A sum of squares for eight Majorana fermions with eight couplings

The γᵢ are Hermitian, with γᵢγⱼ + γⱼγᵢ = 2δᵢⱼ, and act on 16 states, of both fermion parities. A string is a Hermitian product such as iγ₁γ₂, and squares to 1. Enclose the lowest eigenvalue E₀ of
  (a) H = −2γ₁γ₂γ₃γ₆ − γ₁γ₂γ₇γ₈ + γ₂γ₃γ₄γ₇ − γ₂γ₆γ₇γ₈ − γ₃γ₄γ₅γ₇ + 2γ₃γ₄γ₆γ₇ − γ₃γ₄γ₇γ₈ − γ₃γ₆γ₇γ₈
  (b) H = −2γ₁γ₂γ₃γ₆ + 4γ₁γ₂γ₇γ₈ + 3γ₂γ₃γ₄γ₇ − 4γ₂γ₆γ₇γ₈ + 4γ₃γ₄γ₅γ₇ + 3γ₃γ₄γ₆γ₇ − 3γ₃γ₄γ₇γ₈ − γ₃γ₆γ₇γ₈

Bounds are rounded outwards (lower ones down, upper ones up). Unless stated otherwise, percentages come from the rounded numbers as printed.

(a) Giving each term its own lowest eigenvalue, E₀ ≥ −10. The aim is to write the energy as a constant plus squares A†A, whose means cannot be negative. Take
  A₁ = γ₃γ₄γ₆γ₇ − γ₄γ₈ + γ₂γ₃γ₄γ₈ − γ₁γ₂γ₃γ₄γ₆γ₈
    A₁†A₁ = 4 − 2γ₃γ₆γ₇γ₈ − 2γ₂γ₆γ₇γ₈ − 2γ₁γ₂γ₇γ₈ − 2γ₁γ₂γ₃γ₆
  A₂ = 3γ₁γ₂γ₇γ₈ + 4γ₃γ₆γ₇γ₈ + γ₄γ₆ − γ₄γ₅γ₆γ₈
    A₂†A₂ = 27 − 24γ₁γ₂γ₃γ₆ − 8γ₃γ₄γ₇γ₈ − 8γ₃γ₄γ₅γ₇
  A₃ = 8γ₃ − 3γ₂γ₄γ₇ − 2γ₄γ₅γ₇ + 6γ₄γ₆γ₇ − 2γ₄γ₇γ₈
    A₃†A₃ = 117 + 48γ₂γ₃γ₄γ₇ − 32γ₃γ₄γ₅γ₇ + 96γ₃γ₄γ₆γ₇ − 32γ₃γ₄γ₇γ₈
Let W = 24A₁†A₁ + 2A₂†A₂ + A₃†A₃, and compare it with the energy term by term:
operator | coefficient in W | in 48H
γ₁γ₂γ₃γ₆ | 24·(−2) + 2·(−24) = −96 | −96
γ₁γ₂γ₇γ₈ | 24·(−2) = −48 | −48
γ₂γ₃γ₄γ₇ | 48 | 48
γ₂γ₆γ₇γ₈ | 24·(−2) = −48 | −48
γ₃γ₄γ₅γ₇ | 2·(−8) − 32 = −48 | −48
γ₃γ₄γ₆γ₇ | 96 | 96
γ₃γ₄γ₇γ₈ | 2·(−8) − 32 = −48 | −48
γ₃γ₆γ₇γ₈ | 24·(−2) = −48 | −48
1 | 24·4 + 2·27 + 117 = 267 | 0
So 48H = W − 267. As ⟨W⟩ ≥ 0, E₀ ≥ −89/16 = −5.5625.

For an upper bound, start from the uniform mixture with γ₁γ₂γ₃γ₆ = γ₂γ₆γ₇γ₈ = 1, γ₃γ₄γ₆γ₇ = −1. With c = cos θ and s = sin θ, U = exp(iθG/2) has U†PU = cP + i·sPG if P anticommutes with G. Apply U in turn for
  G = iγ₂γ₆, c₁ = 15/17, s₁ = −8/17
  G = iγ₁γ₂γ₄γ₆γ₇γ₈, c₂ = 40/41, s₂ = 9/41
  G = iγ₂γ₃γ₄γ₅γ₆γ₈, c₃ = 40/41, s₃ = 9/41
Only products of the fixed strings have nonzero means in the starting state, so ⟨γ₁γ₂γ₃γ₆⟩ = c₂c₃ = 1600/1681, ⟨γ₁γ₂γ₇γ₈⟩ = ⟨γ₃γ₆γ₇γ₈⟩ = 0, ⟨γ₂γ₃γ₄γ₇⟩ = s₁c₂c₃ = −12800/28577, ⟨γ₂γ₆γ₇γ₈⟩ = c₃ = 40/41, ⟨γ₃γ₄γ₅γ₇⟩ = s₃ = 9/41, ⟨γ₃γ₄γ₆γ₇⟩ = −c₁c₂c₃ = −24000/28577, ⟨γ₃γ₄γ₇γ₈⟩ = s₂c₃ = 360/1681. This gives ⟨H⟩ = −2·(1600/1681) − 12800/28577 − 40/41 − 9/41 + 2·(−24000/28577) − 360/1681 ≤ −5.4404.

Hence −5.5625 ≤ E₀ ≤ −5.4404, a gap of 2.2% of the trial energy's depth below the spectrum's mean (at 0). Numerically (uncertified) E₀ ≈ −5.4813, so the lower bound has 67% of the slack. Of the unrounded lower bound's slack in the ground state, in shares rounded to add up, the squares in turn hold 43%, 38%, 19%.

(b) Term by term, E₀ ≥ −24. Take
  A₁ = 3 + 6γ₃γ₄γ₆γ₇ − 3γ₂γ₆ − 2γ₅γ₆ − γ₄γ₈ + 3γ₆γ₈ − γ₂γ₄γ₆γ₈
    A₁†A₁ = 69 + 36γ₃γ₄γ₆γ₇ + 36γ₂γ₃γ₄γ₇ + 24γ₃γ₄γ₅γ₇ − 12γ₃γ₆γ₇γ₈ − 36γ₃γ₄γ₇γ₈ + 12γ₂γ₃γ₇γ₈ − 4γ₄γ₅γ₆γ₈ − 4γ₂γ₄γ₅γ₈
  A₂ = 6γ₂γ₃γ₄γ₇ + 2γ₂γ₅ + γ₄γ₈ − 4γ₁γ₃γ₄γ₈ − 4γ₃γ₄γ₆γ₈
    A₂†A₂ = 73 + 24γ₃γ₄γ₅γ₇ − 12γ₂γ₃γ₇γ₈ + 48γ₁γ₂γ₇γ₈ − 48γ₂γ₆γ₇γ₈ + 4γ₂γ₄γ₅γ₈
  A₃ = 6 − 6γ₁γ₂γ₃γ₆ − γ₁γ₂γ₃γ₄γ₅γ₈
    A₃†A₃ = 73 − 72γ₁γ₂γ₃γ₆ + 12γ₄γ₅γ₆γ₈
Let W = 3A₁†A₁ + 3A₂†A₂ + A₃†A₃:
operator | in W | in 36H
γ₁γ₂γ₃γ₆ | −72 | −72
γ₁γ₂γ₇γ₈ | 3·48 = 144 | 144
γ₂γ₃γ₄γ₇ | 3·36 = 108 | 108
γ₂γ₆γ₇γ₈ | 3·(−48) = −144 | −144
γ₃γ₄γ₅γ₇ | 3·24 + 3·24 = 144 | 144
γ₃γ₄γ₆γ₇ | 3·36 = 108 | 108
γ₃γ₄γ₇γ₈ | 3·(−36) = −108 | −108
γ₃γ₆γ₇γ₈ | 3·(−12) = −36 | −36
γ₂γ₃γ₇γ₈ | 3·12 + 3·(−12) = 0 | 0
γ₄γ₅γ₆γ₈ | 3·(−4) + 12 = 0 | 0
γ₂γ₄γ₅γ₈ | 3·(−4) + 3·4 = 0 | 0
1 | 3·69 + 3·73 + 73 = 499 | 0
So 36H = W − 499. Thus E₀ ≥ −499/36 ≥ −13.8612.

For an upper bound, start from the uniform mixture with γ₁γ₂γ₃γ₆ = 1, γ₂γ₃γ₄γ₇ = γ₁γ₂γ₇γ₈ = −1. Apply U in turn for
  G = iγ₁γ₆, c₁ = 4/5, s₁ = 3/5
  G = iγ₂γ₈, c₂ = 15/17, s₂ = 8/17
  G = iγ₂γ₅, c₃ = 12/13, s₃ = 5/13
  G = iγ₂γ₆, c₄ = 12/13, s₄ = 5/13
Then ⟨γ₁γ₂γ₃γ₆⟩ = c₂c₃ = 180/221, ⟨γ₁γ₂γ₇γ₈⟩ = −c₁c₃c₄ = −576/845, ⟨γ₂γ₃γ₄γ₇⟩ = −c₂c₃c₄ = −2160/2873, ⟨γ₂γ₆γ₇γ₈⟩ = s₁c₃ = 36/65, ⟨γ₃γ₄γ₅γ₇⟩ = −c₂s₃ = −75/221, ⟨γ₃γ₄γ₆γ₇⟩ = −c₂c₃s₄ = −900/2873, ⟨γ₃γ₄γ₇γ₈⟩ = s₂ = 8/17, ⟨γ₃γ₆γ₇γ₈⟩ = c₁c₂c₄ = 144/221. This gives ⟨H⟩ = −2·(180/221) + 4·(−576/845) + 3·(−2160/2873) − 4·(36/65) + 4·(−75/221) + 3·(−900/2873) − 3·(8/17) − 144/221 ≤ −13.1870.

Hence −13.8612 ≤ E₀ ≤ −13.1870, a gap of 5.1% of the trial energy's depth below the spectrum's mean (at 0). Numerically E₀ ≈ −13.5851, so the upper bound has 59% of the slack. The squares hold 30%, 5%, 65%.